When does the tail 1/r⁵ outside a hard core first bind in two dimensions, |m| = 1? Pointwise and averaged bounds

Take H = −∇² − g v(r) (ħ = 1, mass ½) in the continuum in two dimensions, with v(r) = 1/r⁵ outside a hard core at r = 1, where the wavefunction vanishes. Bound states with |m| = 1 appear at g = g₁, g₂, …. Write the radial function at zero energy as f/r, and bound g₁ by iterating from f₀ = 1. Compare the start 1 − 1/r, and the case of |m| = 2.

Bounds are rounded outwards (lower ones down, upper ones up), and Temple's parameter ρ is rounded down. Errors and gaps come from the printed numbers.

Let h = Gf be the bounded solution of −h″ + h′/r = v f with h(1) = 0. G has a positive kernel and eigenvalues 1/gⱼ, so g₁ lies between the extremes of f/Gf for any positive f (Collatz–Wielandt). Put fₙ₊₁ = Gfₙ.

v f₀ = 1/r⁵
f₁ = 1/15 − 1/(15r³)
f₀/f₁ has its minimum 1/(1/15) = 15 at r = ∞, and diverges at r = 1. Indeed f₀ − 15f₁ = z³ ≥ 0, with z = 1/r.
v f₁ = 1/(15r⁵) − 1/(15r⁸)
f₂ = 11/3600 − 1/(225r³) + 1/(720r⁶)
f₁/f₂ has its minimum (1/15)/(11/3600) = 240/11 ≈ 21.818 at r = ∞, and has its maximum, from the slopes, (1/5)/(1/200) = 40 at r = 1. Indeed f₁ − (240/11)f₂ = z³(1 − z³)/33 ≥ 0, with z = 1/r.
v f₂ = 11/(3600r⁵) − 1/(225r⁸) + 1/(720r¹¹)
f₃ = 223/1782000 − 11/(54000r³) + 1/(10800r⁶) − 1/(71280r⁹)
f₂/f₃ has its minimum (11/3600)/(223/1782000) = 5445/223 ≈ 24.417 at r = ∞, and has its maximum, from the slopes, (1/200)/(1/5500) = 55/2 = 27.5 at r = 1. Then f₄ is found in the same way, but not written out.

G is symmetric, so aᵢ₊ⱼ = ∫₁^∞ v fᵢ fⱼ dr/r depends only on i + j, and each aₖ/aₖ₊₁ is a Rayleigh quotient above g₁.
a₀ = 1/5 = 0.2
a₁ = 1/75 − 1/120 = 1/200 = 0.005, a₀/a₁ = 40
a₂ = 11/18000 − 1/1800 + 1/7920 = 1/5500 ≈ 0.0001818182, a₁/a₂ = 55/2 = 27.5
a₃ = 223/8910000 − 11/432000 + 1/118800 − 1/997920 = 43/6160000 ≈ 6.980519×10⁻⁶, a₂/a₃ = 1120/43 ≈ 26.04651
a₄ = 14821/14968800000 − 223/213840000 + 1/2592000 − 1/14968800 + 1/203575680 = 71/261800000 ≈ 2.711994×10⁻⁷, a₃/a₄ = 3655/142 ≈ 25.73944

Temple's inequality needs a number ρ ≤ g₂. Here Tr G = ∫₁^∞ r v (1 − 1/r²) dr/2 = 1/15 ≈ 0.066667, so g₁ ≤ a₁/a₂ ≤ 27.5 gives g₂ ≥ 1/(1/15 − 1/27.5) ≥ 33. Likewise Tr G² = 1/600 ≈ 0.0016667 gives g₂ ≥ 53.8. With ρ = 53.8, g₁ ≥ (ρaₖ₊₁ − aₖ)/(ρaₖ₊₂ − aₖ₊₁) if the numerator is positive, and k = 0 gives about 0.0690000/0.00478182. The row for fₙ gives the extremes of fₙ₋₁/fₙ, and then Temple's lower and Rayleigh's upper bound from the unrounded moments up to a₂ₙ, each pair with its relative gap.

iterate | least ratio | greatest | gap/g₁ | Temple | Rayleigh | gap/g₁
f₁ | 15.0 | none | open | 14.4 | 27.5 | 51%
f₂ | 21.8 | 40.0 | 71% | 25.45 | 25.74 | 1.1%
f₃ | 24.4 | 27.5 | 12% | 25.627 | 25.6451 | 0.071%
f₄ | 25.27 | 26.05 | 3.0% | 25.63744 | 25.63868 | 0.0048%

A validated node count gives 25.638181 < g₁ < 25.638182, and g₂ ≈ 95.95. Measured from the middle of that interval, the last step divided the least ratio's error by 3.4 and Rayleigh's by 14. Knowing g₂ ≥ 95.9 would raise Temple's bound at f₂ to 25.626, and cut its error from 0.73% to 0.048%.

Starting instead from f₀ = 1 − 1/r:
v f₀ = 1/r⁵ − 1/r⁶
f₁ = 1/40 − 1/(15r³) + 1/(24r⁴)
f₀/f₁ has an interior minimum just above 24.71 at r ≈ 1.4, and has its maximum 1/(1/40) = 40 at r = ∞.
v f₁ = 1/(40r⁵) − 1/(15r⁸) + 1/(24r⁹)
f₂ = 71/75600 − 1/(600r³) + 1/(720r⁶) − 1/(1512r⁷)
f₁/f₂ has an interior minimum just above 25.46 at r ≈ 1.4, and has its maximum (1/40)/(71/75600) = 1890/71 ≈ 26.620 at r = ∞.
a₀ = 1/5 − 1/3 + 1/7 = 1/105 ≈ 0.009523810
a₁ = 1/200 − 1/240 − 1/120 + 13/1080 − 1/240 = 1/2700 ≈ 0.0003703704, a₀/a₁ = 180/7 ≈ 25.71429
a₂ = 71/378000 − 71/453600 − 1/4800 + 1/5400 + 1/7920 − 31/181440 + 1/19656 = 223/15444000 ≈ 0.00001443926, a₁/a₂ = 5720/223 ≈ 25.65022
So a₁/a₂ gives g₁ ≤ 25.651, an error of 0.050% instead of 7.3%, and f₁/f₂ lies between 25.46 and 26.62, a gap of 4.5% instead of 71%.

For |m| = 2, the radial function is f/r², −h″ + 3h′/r = v f with h(1) = 0, and aᵢ₊ⱼ = ∫₁^∞ v fᵢ fⱼ dr/r³. From f₀ = 1:
v f₀ = 1/r⁵
f₁ = 1/21 − 1/(21r³)
f₀/f₁ has its minimum 1/(1/21) = 21 at r = ∞, and diverges at r = 1. Indeed f₀ − 21f₁ = z³ ≥ 0, with z = 1/r.
v f₁ = 1/(21r⁵) − 1/(21r⁸)
f₂ = 13/8820 − 1/(441r³) + 1/(1260r⁶)
f₁/f₂ has its minimum (1/21)/(13/8820) = 420/13 ≈ 32.308 at r = ∞, and has its maximum, from the slopes, (1/7)/(1/490) = 70 at r = 1. Indeed f₁ − (420/13)f₂ = z³(1 − z³)/39 ≥ 0, with z = 1/r.
a₀ = 1/7 ≈ 0.1428571
a₁ = 1/147 − 1/210 = 1/490 ≈ 0.002040816, a₀/a₁ = 70
a₂ = 13/61740 − 1/4410 + 1/16380 = 1/22295 ≈ 0.00004485311, a₁/a₂ = 91/2 = 45.5
a₃ = 283/50565060 − 13/1852200 + 1/343980 − 1/2358720 = 53/49940800 ≈ 1.061257×10⁻⁶, a₂/a₃ = 2240/53 ≈ 42.26415
a₄ = 47741/339797203200 − 283/1516951800 + 1/11113200 − 1/49533120 + 1/537788160 = 17/664212640 ≈ 2.559421×10⁻⁸, a₃/a₄ = 7049/170 ≈ 41.46471
Tr G² = 1/1470 ≈ 0.00068027 and g₁ ≤ a₁/a₂ ≤ 45.5 allow ρ = 71.2. Temple's quotient at f₂ is about 0.0000307084/(7.61051×10⁻⁷), so the moments give 40.34 ≤ g₁ ≤ 41.47, while f₁/f₂ lies between 32.3 and 70.0. These gaps are 2.7% and 92% of the node count's g₁ ≈ 41.13.